A Delsarte–Yudin test of an eigenspace embedding of the M22 graph with all antipodes as a ground state of exp(−2r)/r on S²⁰

N = 154 classical particles lie on the unit sphere in ℝ²¹, and r is the chord between two. The energy E sums exp(−2r)/r over all 11781 pairs, and E₀ is its minimum. The candidate is the vertices of the M22 graph, which is distance-regular with intersection array {16, 15; 1, 4}, projected on the eigenspace −6 of its adjacency matrix and normalized, together with their negatives.

Bounds are rounded outwards (lower ones down, upper ones up). Unlike other decimals, differences from a bound (also as percentages) use its printed value.

A vertex has 16, 60 others at graph distances 1, 2. The eigenvalue equation for the inner products t_i at distance i reads 16t₁ = −6, 1 + 15t₂ = −6t₁, so they are −3/8, 1/12. Their squares sum to 11/3 over all vertices, which confirms the dimension 77/(11/3) = 21. The negatives repeat each count with the opposite sign.

Write exp(−2r)/r as f(t), with t = x·y = 1 − r²/2. The zonal polynomials of S²⁰ are P₁ = t, P₂ = (21t² − 1)/20, P₃ = (23t³ − 3t)/20, P₄ = (575t⁴ − 138t² + 3)/440, … Decimals are calculated from unrounded values, and then rounded.
t | partners n | f | P₂ | P₃ | P₄
−1 | 1 | 0.00915782 | 1 | −1 | 1
−3/8 | 16 | 0.0218747 | 25/256 | −9/2048 | −375/32768
−1/12 | 60 | 0.0357747 | −41/960 | 409/34560 | 3901/829440
1/12 | 60 | 0.0492384 | −41/960 | −409/34560 | 3901/829440
3/8 | 16 | 0.0955945 | 25/256 | 9/2048 | −375/32768
So E/N = ½ Σ n f = 3.49473. The candidate's structure factors S_k = 1 + Σ n P_k are S₁ = 0, S₂ = 0, S₃ = 0, S₄ = 60775/27648, so it's a 3-design. Any configuration's S_k are sums of squares, and for h = Σ c_k P_k,
2E/N = 154c₀ − h(1) + Σ n (f − h) + Σ_(k≥1) c_k S_k.
A bound needs h ≤ f and c₁, c₂, … ≥ 0.

In an ideal 3-design, the 153 partners would have Σt = −1, Σt² = 19/3, Σt³ = −1. Gauss quadrature puts them at the roots of 99t² + 15t − 4, that is at −0.2906, 0.1391, with weights 51.85, 101.15. Let h touch f nearby. The divided differences of f at −2/7, −2/7, 1/7, 1/7 are
order 0: 0.025239, 0.025239, 0.0556812, 0.0556812
order 1: 0.0412937, 0.0710318, 0.117535
order 2: 0.069389, 0.108508
order 3: 0.091277
Newton's products expand as
t + 2/7 = 2/7 + P₁
(t + 2/7)² = 19/147 + (4/7) P₁ + (20/21) P₂
(t + 2/7)²(t − 1/7) = 3/343 + (3/23) P₁ + (20/49) P₂ + (20/23) P₃
So h = 0.0468042 + 0.0928502 P₁ + 0.103341 P₂ + 0.0793713 P₃. The slack f − h = (t + 2/7)²(t − 1/7)² f⁽⁴⁾(ξ)/24 is nonnegative, like every derivative of f. Hence E₀/N ≥ (154c₀ − h(1))/2 ≈ (154 × 0.0468042 − 0.32237)/2, and
3.4427 ≤ E₀/N ≤ 3.4948.

These bounds differ by 0.0521, which is 37% of the 0.142 saved over random positions. Of the slack, 30.0% comes from t = −1, 2.3% from t = −3/8, 10.5% from t = −1/12, 2.9% from t = 1/12 and 54.3% from t = 3/8. The candidate is not a ground state: numerical descent reaches a verified E/N ≤ 3.4496, which is below the candidate's E/N by 0.0451, or 87% of the gap. So 3.4427 ≤ E₀/N ≤ 3.4496.

Lower degrees give 3.15 (degree 1, contacts at −0.007) and 3.31 (degree 2, contacts at −1, 0.035).